Bounding an observable with 2-RDM conditions: two C–C π bonds and one C–H σ bond of cyanoacetylene with its C1–C2 bond stretched to 2.50 Å

Cyanoacetylene (C₃HN, SMILES C#CC#N, with its heavy atoms numbered from the left), with its C1–C2 bond stretched from 1.20 to 2.50 Å. It lies along z. Bond lengths in Å: C1–H 1.05. We keep 6 electrons in 6 localized RHF/6-31G* orbitals, and freeze the other 20. Filled in the mean field: 1 = σ(C1–H), 2 = πx(C1–C2), 3 = πy(C1–C2). Empty: 4 = πx*(C1–C2), 5 = πy*(C1–C2), 6 = σ*(C1–H).

H = Σ h_pq E_pq + ½ Σ (pq|rs)(E_pq E_rs − δ_qr E_ps), where E_pq = a_p†a_q + b_p†b_q, and a and b annihilate up and down electrons. Our bounds are for this finite model, defined by these rounded integrals, with h_pq = h_qp, (pq|rs) = (qp|rs) = (rs|pq) and all others zero. All energies are in millihartree.
h11 = −2767, h22 = −1911, h33 = −1911, h44 = −1953, h55 = −1953, h66 = −1681, h16 = −208, h24 = −246, h35 = −246
(11|11) = 651, (11|22) = 315, (11|33) = 315, (11|44) = 359, (11|55) = 359, (11|66) = 607, (22|22) = 353, (22|33) = 328, (22|44) = 372, (22|55) = 345, (22|66) = 281, (33|33) = 353, (33|44) = 345, (33|55) = 372, (33|66) = 281, (44|44) = 402, (44|55) = 370, (44|66) = 318, (55|55) = 402, (55|66) = 318, (66|66) = 654
(12|12) = 33, (13|13) = 33, (14|14) = 43, (15|15) = 43, (16|16) = 125, (23|23) = 13, (24|24) = 166, (25|25) = 13, (26|26) = 12, (34|34) = 13, (35|35) = 166, (36|36) = 12, (45|45) = 16, (46|46) = 17, (56|56) = 17
(11|16) = 50, (11|24) = 163, (11|35) = 163, (22|16) = 47, (22|24) = −16, (22|35) = −14, (33|16) = 47, (33|24) = −14, (33|35) = −16, (44|16) = 63, (44|24) = 3, (44|35) = 3, (55|16) = 63, (55|24) = 3, (55|35) = 3, (66|16) = −30, (66|24) = 136, (66|35) = 136
(12|14) = 37, (12|26) = 16, (12|46) = 21, (13|15) = 37, (13|36) = 16, (13|56) = 21, (14|26) = 19, (14|46) = 24, (15|36) = 19, (15|56) = 24, (16|24) = 42, (16|35) = 42, (23|25) = −1, (23|34) = −1, (23|45) = 14, (24|35) = 140, (25|34) = 13, (26|46) = 13, (36|56) = 13

We want two-sided bounds on A = E61, the one-electron density matrix element between σ(C1–H) and σ*(C1–H), in the lowest singlet. Which conditions matter for it? The variational 2-RDM (two-electron reduced density matrix) lower bound, or bootstrap, is a semidefinite program. Its unknowns are the one- and two-body moments (expectation values), and it minimizes ⟨H⟩ under conditions that the true state meets. The moments that it finds, the minimizer, need not be those of any state. They can be taken real, and averaged over spin rotations and the changes of orbitals' signs that leave H unchanged. We start with the sum rules ⟨N⟩ = 6, ⟨E_pq N⟩ = 6⟨E_pq⟩ and ⟨S²⟩ = 0, and with ⟨O†O⟩ ≥ 0 for every O that removes two electrons (the P condition), adds two (Q) or moves one (G). To bound A, we minimize ⟨A⟩ or ⟨−A⟩ instead, with the ceiling ⟨H⟩ ≤ −8374.23, which is just above the energy of CI with a fixed number of electrons in each group of orbitals (2 in {1,6}, 2 in {2,4}, 2 in {3,5}). We build several such CI states with the help of the exact eigenvector, and pick one with a small error. At each step we try further conditions, going on to larger ones, up to a limit, if none gains much. We shortlist them by their results, and from that list keep the cheapest that narrows the range at least three quarters as much as the best. Tables also give the gain in the energy bound.

For orbital 1, say, α1 = a1†a1, β1 = b1†b1, α1′ = 1 − α1, n1 = E11, m1 = 2 − n1, S1 is its spin, and z1, s1 and d1 project on zero, single and double occupation. A configuration lists the number of electrons in each orbital. We compare with a trial state, here the lowest singlet eigenvector, at −8374.983. Its main configurations, with their weights rounded down, are 222000 52.9%, 202200 13.2%, 220020 13.2%, 211110 12.6%, 200220 6.3%, 112101 0.27%. Numbers are computed in floating point unless they are called proved. Proved bounds are rounded outwards. Unproved energies and gains can be off by 1 in their last digit, as we round them so that they add up. Working uses the printed numbers, an expectation value given without working uses the unrounded moments, and a 0 may be a small number rounded.

The trial state has ⟨A⟩ = −0.0343. Adding λA to H, made Hermitian, would change its energy by λ⟨A⟩ − ½χλ² to second order, with χ = 0.806 per hartree. So actual states with a small extra energy g can shift ⟨A⟩ by about √(2χg). P, Q and G bound the energy by −8383.661, which is g = 9.431 below the ceiling, and that suggests a range of ±0.1233. Diagonalizing H + λA for all λ shows that actual singlet states within that g shift it by −0.1220 and +0.1243 at most.

Step 1. The range is −0.1538 to 0.0927, a width of 0.2465. We always look at the end that is further from the trial state's value. Here that is the upper end, the minimizer of ⟨−A⟩. We show a few of the moments, rounded, in units of 10⁻⁴. We mostly pick ones that differ a lot from the trial state's, or that A or a test below depends on.
moment | meaning | trial state | minimizer
m2 | holes in πx(C1–C2) | 5293 | 4799
n5 | electrons in πy*(C1–C2) | 5296 | 4812
m1n6 | holes in σ(C1–H) times electrons in σ*(C1–H) | 263 | 366
S2·S5 | spin correlation of πx(C1–C2) and πy*(C1–C2) | −314 | −52
S3·S4 | spin correlation of πy(C1–C2) and πx*(C1–C2) | −314 | −52
E61 | an electron from σ(C1–H) to σ*(C1–H) | −343 | 927
E52E43 | electrons from πx(C1–C2) to πy*(C1–C2) and from πy(C1–C2) to πx*(C1–C2) | −4959 | −2494
Against the trial state, the minimizer changes the terms of H that move no electrons by +6.92. Among the others, it saves most on moving two electrons from πx(C1–C2) and πy(C1–C2) to πx*(C1–C2) and πy*(C1–C2) (−52.13).

In the first two steps we search separately for broken equations ⟨[H, E_pq]⟩ = 0, and may reserve a numbered test for one of them, even if other kinds of test promise more. To find the other numbered tests, we scan thousands of simple inequalities at the minimizer, and pick a few that it breaks, favouring short ones with a large estimated gain.

(1) An eigenstate's energy doesn't change to first order when σ*(C1–H) is rotated into σ(C1–H), so ⟨[H, E16]⟩ = 0. We write out the commutator's largest terms, with the moments as plain numbers, and add the others last.
⟨[H, E16]⟩ = ⟨−1198 E61 − 102 n5 − 102 n4 + 78 m3 + 78 m2 + 80 E61² + 4 + …⟩ = −1198(0.0927) − 102(0.4812) − 102(0.4812) + 78(0.4799) + 78(0.4799) + 80(−0.1465) + 4 + (−5.17) = −147.245, which is impossible.

Erdahl's T2 condition is ⟨O†O + OO†⟩ ≥ 0 for any sum O of products of a creator followed by two annihilators. The three-body terms cancel.
(2) This tests the amplitude for moving two electrons from πy(C1–C2) and πx*(C1–C2) to πx(C1–C2) and πy*(C1–C2) with the T2 operators u = b4†a3a5, v = b5†a2a5 and w = b5†a3a4, writing (u,v) for ⟨u†v + vu†⟩.
(u,u) = ⟨α3β4′α5 + α3′β4α5′⟩ = ⟨α5 + α3′β4 − α3′α5 − β4α5⟩ = 2406 + 544 − 2052 − 896 = 2
(v,v) = ⟨α2α5β5′ + α2′α5′β5⟩ = ⟨α5 − α2′α5 + α2′β5 − α5β5⟩ = 2406 − 578 + 544 − 1729 = 643
(w,w) = ⟨α3α4β5′ + α3′α4′β5⟩ = ⟨α4 − α3′α4 + α3′β5 − α4β5⟩ = 2406 − 578 + 2074 − 896 = 3006
(u,v) = ⟨−a3†b5†b4a2⟩ = 171
(u,w) = ⟨−a5†b5†b4a4⟩ = −266
(v,w) = ⟨a2†a5†a4a3⟩ = −1403
For O = 3u − 3v − w, (O,O) = 9(2) + 9(643) + 3006 − 18(171) − 6(−266) + 6(−1403) = −1089, which is impossible. The trial state gives 307.

(3) X = m1 − n6, or 2 less the electrons in σ(C1–H) and σ*(C1–H), takes integer values, so X² ≥ X.
⟨X⟩ = ⟨m1 − n6⟩ = 239 − 212 = 27
⟨X²⟩ = ⟨m1 + n6 + 2 z1 + 2 d6 − 2 m1n6⟩ = 239 + 212 + 2(84) + 2(60) − 2(366) = 7
⟨½X(X − 1)⟩ = ½(7) − ½(27) = −10, which is impossible. The trial state gives 3.4.

T1 is like T2, but for products of three annihilators. Braces limit O to some orbitals. Three sets in braces give the orbitals for each of O's three factors. Doublet or quartet limits O to that spin. We can ask that a few orbitals have a positive reduced density matrix, with only the electron numbers and spins that the other orbitals can complete. Its higher moments are new unknowns, shared with any other condition on those orbitals. The Brillouin conditions are ⟨[H, E_pq]⟩ = 0, which holds in any eigenstate.
A condition's cost is its number of Lagrange multipliers: one for an equation or inequality, and r(r + 1)/2 for each spin block with r rows, which makes 2034 for P, Q and G.
To search for good orbitals for a type of condition, we estimate the gains of many choices for the end that we look at, solve with up to three of the most promising, and list the best for that end. Other candidates may just take the orbitals of a numbered test. In all we solve with 14 conditions, and list 9.
condition | cost | energy gain | least ⟨A⟩ | greatest ⟨A⟩ | width
(1) alone | 1 | 0.000 | −0.0540 | −0.0073 | 0.0467
(2) with any coefficients | 6 | 0.082 | −0.1537 | 0.0911 | 0.2448
(3) for every choice of orbitals | 15 | 0.122 | −0.1533 | 0.0917 | 0.2450
density matrix of {1,6} | 15 | 0.140 | −0.1532 | 0.0917 | 0.2449
Brillouin conditions | 15 | 0.000 | −0.0515 | −0.0117 | 0.0398
quartet T1 on {1,2,4,5,6} | 55 | 0.116 | −0.1530 | 0.0921 | 0.2451
quartet T2 on {3,4,5}†{2,4,5}{3,4,5} | 171 | 0.645 | −0.1496 | 0.0875 | 0.2371
doublet T1 on {4,5}{2,3,4}{2,3,5} | 171 | 0.788 | −0.1486 | 0.0865 | 0.2351
T2 on {4,5}†{2,3}{4,5} | 172 | 0.346 | −0.1514 | 0.0899 | 0.2413
The Brillouin conditions close 0% of the energy gap, but 84% of the range. We keep (1) alone.

Step 2. We look at the upper end, the minimizer of ⟨−A⟩.
moment | meaning | trial state | minimizer
m2 | holes in πx(C1–C2) | 5293 | 3826
m2n4 | holes in πx(C1–C2) times electrons in πx*(C1–C2) | 9250 | 6712
E53 | an electron from πy(C1–C2) to πy*(C1–C2) | 106 | −623
E61 | an electron from σ(C1–H) to σ*(C1–H) | −343 | −73
E52E43 | electrons from πx(C1–C2) to πy*(C1–C2) and from πy(C1–C2) to πx*(C1–C2) | −4959 | −295

(4) An eigenstate's energy doesn't change to first order when πx(C1–C2) is rotated into πx*(C1–C2), so ⟨[H, E42]⟩ = 0.
⟨[H, E42]⟩ = ⟨533 E53 + 421 E42 − 280 E53m2 − 280 E53n4 + 19 E42² + 27 m3 − 351 E42m2 + …⟩ = 533(−0.0623) + 421(−0.0623) − 280(−0.0798) − 280(−0.0795) + 19(−0.6555) + 27(0.3826) − 351(0.0292) + (−23.84) ≈ −51.04, which is impossible.

(5) This tests the amplitude for moving two electrons from πx(C1–C2) and πx*(C1–C2) to πy(C1–C2) and πy*(C1–C2) with the T1 operators u = b2a4a5, v = a3a5b5 and w = a2b2a5.
(u,u) = ⟨β2α4α5 + β2′α4′α5′⟩ = ⟨β2′ − β2′α4 − β2′α5 + α4α5⟩ = 1913 − 1572 − 648 + 367 = 60
(v,v) = ⟨α3α5β5 + α3′α5′β5′⟩ = ⟨α3′ − α3′α5 − α3′β5 + α5β5⟩ = 1913 − 1784 − 1572 + 1445 = 2
(w,w) = ⟨α2β2α5 + α2′β2′α5′⟩ = ⟨α5 + α2′β2′ − α2′α5 − β2′α5⟩ = 1921 + 1438 − 495 − 648 = 2216
(u,v) = ⟨a3†b5†b2a4⟩ = −197
(u,w) = ⟨a4†a2β2′ − a4†a2α5⟩ = 146 − (−272) = 418
(v,w) = ⟨−a3†b5†b2a2⟩ = 125
For O = 5u + 4v − w, (O,O) = 25(60) + 16(2) + 2216 + 40(−197) − 10(418) − 8(125) = −9312, which is impossible. The trial state gives 6498.

We solve with 12 conditions, and list 6.
condition | cost | energy gain | least ⟨A⟩ | greatest ⟨A⟩ | width
(4) alone | 1 | 0.000 | −0.0528 | −0.0102 | 0.0426
(5) alone | 1 | 0.000 | −0.0540 | −0.0083 | 0.0457
Brillouin conditions | 15 | 0.000 | −0.0515 | −0.0117 | 0.0398
T2 on {3,5}†{2}{2,4} | 24 | 0.097 | −0.0534 | −0.0081 | 0.0453
quartet T2 on {2,4,5} | 45 | 0.104 | −0.0536 | −0.0080 | 0.0456
T1 on {2,3,4,5} | 220 | 0.800 | −0.0526 | −0.0099 | 0.0427
The Brillouin conditions close 0% of the energy gap, and 15% of the range. We keep the Brillouin conditions.

Step 3. We look at the upper end, the minimizer of ⟨−A⟩.
moment | meaning | trial state | minimizer
m1 | holes in σ(C1–H) | 182 | 113
n5 | electrons in πy*(C1–C2) | 5296 | 3866
m2n4 | holes in πx(C1–C2) times electrons in πx*(C1–C2) | 9250 | 6799
E61 | an electron from σ(C1–H) to σ*(C1–H) | −343 | −117
E52E43 | electrons from πx(C1–C2) to πy*(C1–C2) and from πy(C1–C2) to πx*(C1–C2) | −4959 | −488

(6) This tests the amplitude for moving two electrons from πx(C1–C2) and πx*(C1–C2) to πy(C1–C2) and πy*(C1–C2) with the T2 operators u = b3†a2a3, v = b4†a3a5 and w = b5†a4a5.
(u,u) = ⟨α2α3β3′ + α2′α3′β3⟩ = ⟨β3′ + α2′α3′ − α2′β3′ − α3′β3′⟩ = 1925 + 340 − 765 − 1468 = 32
(v,v) = ⟨α3β4′α5 + α3′β4α5′⟩ = ⟨α5 + α3′β4 − α3′α5 − β4α5⟩ = 1933 + 632 − 1790 − 769 = 6
(w,w) = ⟨α4α5β5′ + α4′α5′β5⟩ = ⟨β5 + α4α5 − α4β5 − α5β5⟩ = 1933 + 346 − 769 − 1478 = 32
(u,v) = ⟨a5†b3†b4a2⟩ = −196
(u,w) = 0
(v,w) = ⟨−a4†b4†b5a3⟩ = −122
For O = u + v + w, (O,O) = 32 + 6 + 32 + 2(−196) + 2(0) + 2(−122) = −566, which is impossible. The trial state gives 241.

(7) W = 3 S1·S3 + 2 S1·S2 vanishes unless σ(C1–H) has an unpaired electron. If only orbital 3 has one too, W ≥ −9/4, and if only 2 has, W ≥ −3/2. If both have, W is 5/4 in the quartet and −5/4 ± ½√7 in the doublets. So, rounding down, W ≥ −(21/8) s1.
⟨(21/8) s1 + 3 S1·S3 + 2 S1·S2⟩ = (21/8)(13) + 3(−11) + 2(−11) ≈ −20.9, which is impossible. The trial state gives 93.

T2′ extends T2 by letting each of its two squares add its own single annihilators, on any of the same orbitals, to O. The stability condition is ⟨[O†, [H, O]]⟩ ≥ 0 for every combination O of the E_pq, which keeps N and S and so can't lower the energy.
We solve with 27 conditions, and list 10. From a long list like this one we also drop some at random, but never the best of all for that end.
condition | cost | energy gain | least ⟨A⟩ | greatest ⟨A⟩ | width
(6) alone | 1 | 0.040 | −0.0515 | −0.0123 | 0.0392
(7) alone | 1 | 0.002 | −0.0515 | −0.0117 | 0.0398
(7) for every choice of orbitals | 120 | 0.003 | −0.0515 | −0.0118 | 0.0397
T1 on {2,3,4,5} | 220 | 0.800 | −0.0504 | −0.0139 | 0.0365
T2′ on {2,4,5} | 606 | 0.158 | −0.0511 | −0.0125 | 0.0386
stability condition | 666 | 0.000 | −0.0515 | −0.0117 | 0.0398
T2′ on {3,5}†{3,4,5}{2,3,4,5} | 819 | 0.729 | −0.0505 | −0.0138 | 0.0367
T1 on {1,2,3,4,5} | 875 | 0.907 | −0.0503 | −0.0141 | 0.0362
T2′ on {2,3,4,5}†{2,4,5}{3,4,5} | 2380 | 1.104 | −0.0503 | −0.0160 | 0.0343
all of T1 | 2695 | 5.370 | −0.0428 | −0.0173 | 0.0255
We keep all of T1.

Step 4. We look at the upper end, the minimizer of ⟨−A⟩.
moment | meaning | trial state | minimizer
S2·S5 | spin correlation of πx(C1–C2) and πy*(C1–C2) | −314 | 52
S3·S4 | spin correlation of πy(C1–C2) and πx*(C1–C2) | −314 | 52
E42 | an electron from πx(C1–C2) to πx*(C1–C2) | 106 | −223
E61 | an electron from σ(C1–H) to σ*(C1–H) | −343 | −173
E52E43 | electrons from πx(C1–C2) to πy*(C1–C2) and from πy(C1–C2) to πx*(C1–C2) | −4959 | −2335

We solve with 16 conditions, and list 7.
condition | cost | energy gain | least ⟨A⟩ | greatest ⟨A⟩ | width
quartet T2 on {1,2,3} | 45 | 0.000 | −0.0428 | −0.0173 | 0.0255
quartet T1 | 210 | 0.000 | −0.0428 | −0.0173 | 0.0255
T1 on {1,2,3,4} | 220 | 0.000 | −0.0428 | −0.0173 | 0.0255
T1 on {1,2,3,4,5} | 875 | 0.000 | −0.0428 | −0.0173 | 0.0255
quartet T2 on {1,2,3,4,5} | 1275 | 0.000 | −0.0428 | −0.0173 | 0.0255
T2′ on {2,3,4,5} | 2928 | 0.453 | −0.0428 | −0.0196 | 0.0232
quartet T2 | 4095 | 0.007 | −0.0428 | −0.0174 | 0.0254
We keep T2′ on {2,3,4,5}.

Step 5. We look at the upper end, the minimizer of ⟨−A⟩.
moment | meaning | trial state | minimizer
m2n4 | holes in πx(C1–C2) times electrons in πx*(C1–C2) | 9250 | 7727
m3n5 | holes in πy(C1–C2) times electrons in πy*(C1–C2) | 9250 | 7727
E61 | an electron from σ(C1–H) to σ*(C1–H) | −343 | −196
E41² | a pair from σ(C1–H) to πx*(C1–C2) | −205 | −534
E52E43 | electrons from πx(C1–C2) to πy*(C1–C2) and from πy(C1–C2) to πx*(C1–C2) | −4959 | −3071

We solve with 12 conditions, and list 7.
condition | cost | energy gain | least ⟨A⟩ | greatest ⟨A⟩ | width
T2 on {1,4,6} | 423 | 0.000 | −0.0428 | −0.0196 | 0.0232
density matrix of {1,2,4,6} | 860 | 0.181 | −0.0424 | −0.0203 | 0.0221
T1 on {1,2,3,4,5} | 875 | 0.000 | −0.0428 | −0.0196 | 0.0232
density matrices of {1,2,4,6} and {1,3,5,6} | 1720 | 0.502 | −0.0418 | −0.0212 | 0.0206
quartet T2 on {1,3,5,6}†{1,3,4,5,6}{2,3,4,5,6} | 1830 | 0.000 | −0.0428 | −0.0197 | 0.0231
quartet T2 | 4095 | 0.000 | −0.0428 | −0.0197 | 0.0231
T2 on {1,2,3,4,5,6}†{1,2,3,4,5}{1,2,3,4,5} | 13155 | 0.125 | −0.0426 | −0.0202 | 0.0224
We keep the density matrices of {1,2,4,6} and {1,3,5,6}.

In one more step we solve with 6 conditions, but find none that narrows the range, so we stop.

For comparison, we add whole conditions to P, Q and G in place of ours.
condition | cost | energy gap | width | width with the Brillouin conditions too
all of T1 | 2695 | 3.308 | 0.1625 | 0.0256
all of T2′ | 30201 | 2.043 | 0.1347 | 0.0197

For the conditions that we kept, the Lagrange multipliers write A and −A as constants plus terms with nonnegative expectation values (sum-of-squares certificates, too long to print). Rounding them and the trial state, checking in exact arithmetic and rounding the result outwards proves −0.0419 ≤ ⟨A⟩ ≤ −0.0212.